Two-sided bounds on the ionization energies of hypofluorous acid

Hypofluorous acid, HOF, lies in the yz plane, with z pointing from O to F and H on the +y side. It has O–H = 0.97 Å, O–F = 1.42 Å and ∠HOF = 98°. Ĥ is the Coulomb Hamiltonian of 14 electrons (4 more are frozen) in 9 orbitals: 3a′² 4a′² 5a′² 1a″² 6a′² 7a′² 2a″² of Hartree–Fock (RHF) in cc-pVDZ, and the 2 virtual combinations closest to the STO-3G space. Its rounded integrals define a finite-basis problem, not the continuum one. Energies are in eV, with totals counted from E(RHF) = −174.746 Eh. The Fock levels are 3a′ −44.84 (75% on F), 4a′ −35.68 (62% on O), 5a′ −21.01 (49% on O), 1a″ −19.52 (72% on F), 6a′ −18.47 (66% on F), 7a′ −16.30 (53% on F), 2a″ −14.60 (72% on O), 8a′ 7.31 (58% on O) and 9a′ 13.46 (64% on H). Percentages are uncertified weights of orbitals on atoms and, below, of vectors in excitations i → a of the RHF determinant (only the largest are listed).

ψ is the lowest of 302 ¹A′ states (in Cs). Bound the vertical ionization energies I₁ ≤ I₂ ≤ …, counted within each symmetry, to ²A″ and ²A′ states of HOF⁺ in the same orbitals, with trial spaces of up to n + 1 holes and n particles (1h, 2h1p, …) and sharp floors under higher levels. Bounds are rounded outwards. Widths are taken from the printed bounds; other table entries, intermediate steps and diagnostics use unrounded values.

As exceptions, the intervals for I + ε and comparisons between bounds come from the printed numbers. In the tables, the Ritz value θ₁ is an upper bound, and so is rounded up.

A converged Temple bound fixes ψ's energy at −2.2358. Counted from there, Ritz values θ_j are upper bounds on I_j. Let W be the Gram matrix of their residuals, with W₁₁ = σ₁². Let β_m be level m + 1, rounded down after an untimed diagonalization and proved by a Cholesky factorization, so that I_(m+1) ≥ β_m. If θ_m < β_m, the eigenvalues of the m×m matrix θ_j δ_jk − W_jk/√((β_m − θ_j)(β_m − θ_k)) are lower bounds on I₁ to I_m (Lehmann; Temple for m = 1).

²A″ has 910 states, beginning with 88% 2a″ hole, 80% 1a″ hole, 60% 7a′ 2a″ → 8a′ and 75% 7a′ 2a″ → 8a′, and β₁ = 16.68, β₂ = 18.08 and β₃ = 19.32. The bare 2a″ hole has θ = 14.597 + 2.236, and 47% of its variance is from 2h1p terms; its largest part is 19% 1a″ 6a′ → 8a′. At 3h2p, θ₁ = 12.597, θ₂ = 16.831, W₁₁ = 10.86, W₂₂ = 9.947 and |W₁₂| = 3.236. Temple gives I₁ ≥ 12.597 − 10.86/(16.68 − 12.597) ≈ 9.93. For m = 2 the diagonal is 12.597 − 10.86/5.483 = 10.62 and 16.831 − 9.947/1.249 = 8.87, and the coupling 3.236/√(5.483×1.249) = 1.24, so I₁ ≥ 8.22 and I₂ ≥ 11.25.
space | size | ms | θ₁ | σ₁ | I₁ ≥ (m = 1) | I₁ ≥ (m = 2) | I₁ ≥ (m = 3) | I₂ without β₁
1h | 2 | 3 | 16.84 | 13.6 | – | – | – | ≤ 21.76
2h1p | 42 | 5 | 13.98 | 8.10 | −10.31 | −256 | – | [−1.98, 17.87]
3h2p | 270 | 9 | 12.60 | 3.29 | 9.93 | 8.22 | −19.80 | [11.25, 16.84]
4h3p | 670 | 53 | 12.48 | 1.21 | 12.12 | 12.21 | 12.26 | [16.25, 16.71]
At 4h3p, m = 3 is 1.6 times as tight as Temple. At 3h2p, m = 3 is 12 times looser than Temple.

²A′ has 980 states, beginning with 87% 7a′ hole, 74% 2a″² → 8a′, 63% 6a′ hole and 60% 5a′ hole, and β₁ = 17.18, β₂ = 17.52 and β₃ = 19.41. The bare 7a′ hole has θ = 16.305 + 2.236, and 46% of its variance is from 2h1p terms; its largest part is 22% 5a′ 6a′ → 8a′. At 3h2p, Temple gives I₁ ≥ 14.727 − 2.535²/(17.18 − 14.727) ≈ 12.10.
space | size | ms | θ₁ | σ₁ | I₁ ≥ (m = 1) | I₁ ≥ (m = 2) | I₁ ≥ (m = 3) | I₃ without β₂
1h | 5 | 4 | 18.55 | 12.6 | – | – | – | ≤ 23.25
2h1p | 63 | 5 | 15.89 | 7.69 | −29.76 | – | −72.29 | [−0.90, 18.76]
3h2p | 318 | 12 | 14.73 | 2.53 | 12.10 | – | 2.10 | [13.77, 17.69]
4h3p | 730 | 58 | 14.66 | 1.06 | 14.20 | 13.05 | 14.41 | [17.10, 17.54]
At 4h3p, m = 3 is 1.8 times as tight as Temple. At 3h2p, m = 3 is 4.8 times looser than Temple.

The best bounds, including those from β, compare with Koopmans' theorem (ε is the Fock level, as rounded) as follows, for the distinct tabulated levels enclosed to within 2 eV:
state | largest part | I | width/I | Koopmans' −ε | I + ε
1 ²A″ | 88% 2a″ hole | [12.26, 12.48] | 1.8% | 14.60 | [−2.34, −2.12]
1 ²A′ | 87% 7a′ hole | [14.41, 14.66] | 1.7% | 16.30 | [−1.89, −1.64]
2 ²A″ | 80% 1a″ hole | [16.68, 16.71] | 0.18% | 19.52 | [−2.84, −2.81]
3 ²A′ | 63% 6a′ hole | [17.52, 17.54] | 0.11% | 18.47 | [−0.95, −0.93]

So 2 ²A″ lies at least 0.81 eV below 3 ²A′, against Koopmans' order.